The curvature of the energy in N for hard-core bosons on a triangular prism

The bonds ⟨ij⟩ are 1–2, 1–3, 1–4, 2–3, 2–5, 3–6, 4–5, 4–6, 5–6. N bosons, at most one to a site, have H = Σ [V nᵢnⱼ − t(bᵢ†bⱼ + bⱼ†bᵢ)]. With E(N) the lowest eigenvalue, is G = E(N + 1) + E(N − 1) − 2E(N) positive?
  (a) N = 2; t = 1 on 1–4, 2–5, 3–6 and 2 elsewhere; V = 1
  (b) N = 2; t = 3; V = 8
  (c) N = 2; t = 3 on 1–4, 2–5, 3–6 and 1 elsewhere; V = 8 on 1–4, 2–5, 3–6 and 3 elsewhere

Bounds are rounded outwards (lower ones down, upper ones up). Percentages come from the rounded numbers as printed.

(a) Take N = 1. No off-diagonal element is positive, so by Perron–Frobenius some ground state is nonnegative and has every symmetry. Up to the site permutations (1 5 3 4 2 6) and (1 2)(4 5), the amplitudes (with their weights) are ψ₁ on 100000 (6). The weight w counts the configurations that share an amplitude. H is symmetric for the squared norm Σ wψ², and ⟨H⟩ = Σ wψ(Hψ)/Σ wψ². On the amplitudes, H acts as
  (Hψ)₁ = −5ψ₁
So E(1) = −5.

Take N = 2. The amplitudes (with their weights) are ψ₁ on 110000 (6), ψ₂ on 100100 (3), ψ₃ on 100010 (6). Now
  (Hψ)₁ = −3ψ₁ − 2ψ₃
  (Hψ)₂ = ψ₂ − 8ψ₃
  (Hψ)₃ = −2ψ₁ − 4ψ₂ − 4ψ₃
For any positive ψ, the lowest level is a weighted average of the entry-by-entry ratios Hψ/ψ, as the overlap of ψ with that nonnegative ground state shows. So the least ratio is a lower bound (Barta), while ⟨H⟩ is an upper bound. ψ = (15, 34, 39) gives Hψ = (−123, −278, −322), with ratios of about −8.2, −8.18, −8.26. The least gives E(2) ≥ −322/39 ≥ −8.2565, and ⟨H⟩ = (−11070 − 28356 − 75348)/(1350 + 3468 + 9126) ≤ −8.2310.

Take N = 3. The amplitudes (with their weights) are ψ₁ on 111000 (2), ψ₂ on 110100 (12), ψ₃ on 110001 (6). Now
  (Hψ)₁ = 3ψ₁ − 3ψ₃
  (Hψ)₂ = −3ψ₂ − 4ψ₃
  (Hψ)₃ = −ψ₁ − 8ψ₂ − ψ₃
ψ = (8, 23, 28) gives Hψ = (−60, −181, −220), with ratios of about −7.5, −7.87, −7.86. The least gives E(3) ≥ −181/23 ≥ −7.8696, and ⟨H⟩ = (−960 − 49956 − 36960)/(128 + 6348 + 4704) ≤ −7.8601.

Hence G ≥ −7.8696 − 5 − 2·(−8.231) = 3.5924 and G ≤ −7.8601 − 5 − 2·(−8.2565) = 3.6529, a range of 1.7% of the uncertified numerical value 3.602. So G > 0, and at any chemical potential μ strictly between −3.231 and 0.3614, E − μN is lower at N = 2 than at 1 or 3.

(b) Take N = 1. Up to the site permutations (1 5 3 4 2 6) and (1 2)(4 5), the amplitudes (with their weights) are ψ₁ on 100000 (6). Now
  (Hψ)₁ = −9ψ₁
So E(1) = −9.

Take N = 2. The amplitudes (with their weights) are ψ₁ on 110000 (6), ψ₂ on 100100 (3), ψ₃ on 100010 (6). Now
  (Hψ)₁ = 2ψ₁ − 6ψ₃
  (Hψ)₂ = 8ψ₂ − 12ψ₃
  (Hψ)₃ = −6ψ₁ − 6ψ₂ − 6ψ₃
ψ = (17, 24, 40) gives Hψ = (−206, −288, −486), with ratios of about −12.12, −12, −12.15. The least gives E(2) ≥ −12.15, and ⟨H⟩ = (−21012 − 20736 − 116640)/(1734 + 1728 + 9600) ≤ −12.1258.

Take N = 3. The amplitudes (with their weights) are ψ₁ on 111000 (2), ψ₂ on 110100 (12), ψ₃ on 110001 (6). Now
  (Hψ)₁ = 24ψ₁ − 9ψ₃
  (Hψ)₂ = 7ψ₂ − 6ψ₃
  (Hψ)₃ = −3ψ₁ − 12ψ₂ + 2ψ₃
ψ = (2, 3, 6) gives Hψ = (−6, −15, −30), with ratios −3, −5, −5. The least gives E(3) ≥ −5, and ⟨H⟩ = (−24 − 540 − 1080)/(8 + 108 + 216) = −411/83 ≤ −4.9518.

Hence G ≥ −5 − 9 − 2·(−12.1258) = 10.2516 and G ≤ −4.9518 − 9 − 2·(−12.15) = 10.3482, a range of 0.94% of the numerical value 10.297. So G > 0, and at any chemical potential μ strictly between −3.1258 and 7.1258, E − μN is lower at N = 2 than at 1 or 3.

(c) Take N = 1. Up to the site permutations (1 5 3 4 2 6) and (1 2)(4 5), the amplitudes (with their weights) are ψ₁ on 100000 (6). Now
  (Hψ)₁ = −5ψ₁
So E(1) = −5.

Take N = 2. The amplitudes (with their weights) are ψ₁ on 110000 (6), ψ₂ on 100100 (3), ψ₃ on 100010 (6). Now
  (Hψ)₁ = ψ₁ − 6ψ₃
  (Hψ)₂ = 8ψ₂ − 4ψ₃
  (Hψ)₃ = −6ψ₁ − 2ψ₂ − 2ψ₃
ψ = (30, 11, 40) gives Hψ = (−210, −72, −282), with ratios of about −7, −6.55, −7.05. The least gives E(2) ≥ −7.05, and ⟨H⟩ = (−37800 − 2376 − 67680)/(5400 + 363 + 9600) ≤ −7.0205.

Take N = 3. The amplitudes (with their weights) are ψ₁ on 111000 (2), ψ₂ on 110100 (12), ψ₃ on 110001 (6). Now
  (Hψ)₁ = 9ψ₁ − 9ψ₃
  (Hψ)₂ = 6ψ₂ − 2ψ₃
  (Hψ)₃ = −3ψ₁ − 4ψ₂ − 3ψ₃
ψ = (21, 6, 34) gives Hψ = (−117, −32, −189), with ratios of about −5.57, −5.33, −5.56. The least gives E(3) ≥ −39/7 ≥ −5.5715, and ⟨H⟩ = (−4914 − 2304 − 38556)/(882 + 432 + 6936) = −7629/1375 ≤ −5.5483.

Hence G ≥ −5.5715 − 5 − 2·(−7.0205) = 3.4695 and G ≤ −5.5483 − 5 − 2·(−7.05) = 3.5517, a range of 2.4% of the numerical value 3.493. So G > 0, and at any chemical potential μ strictly between −2.0205 and 1.449, E − μN is lower at N = 2 than at 1 or 3.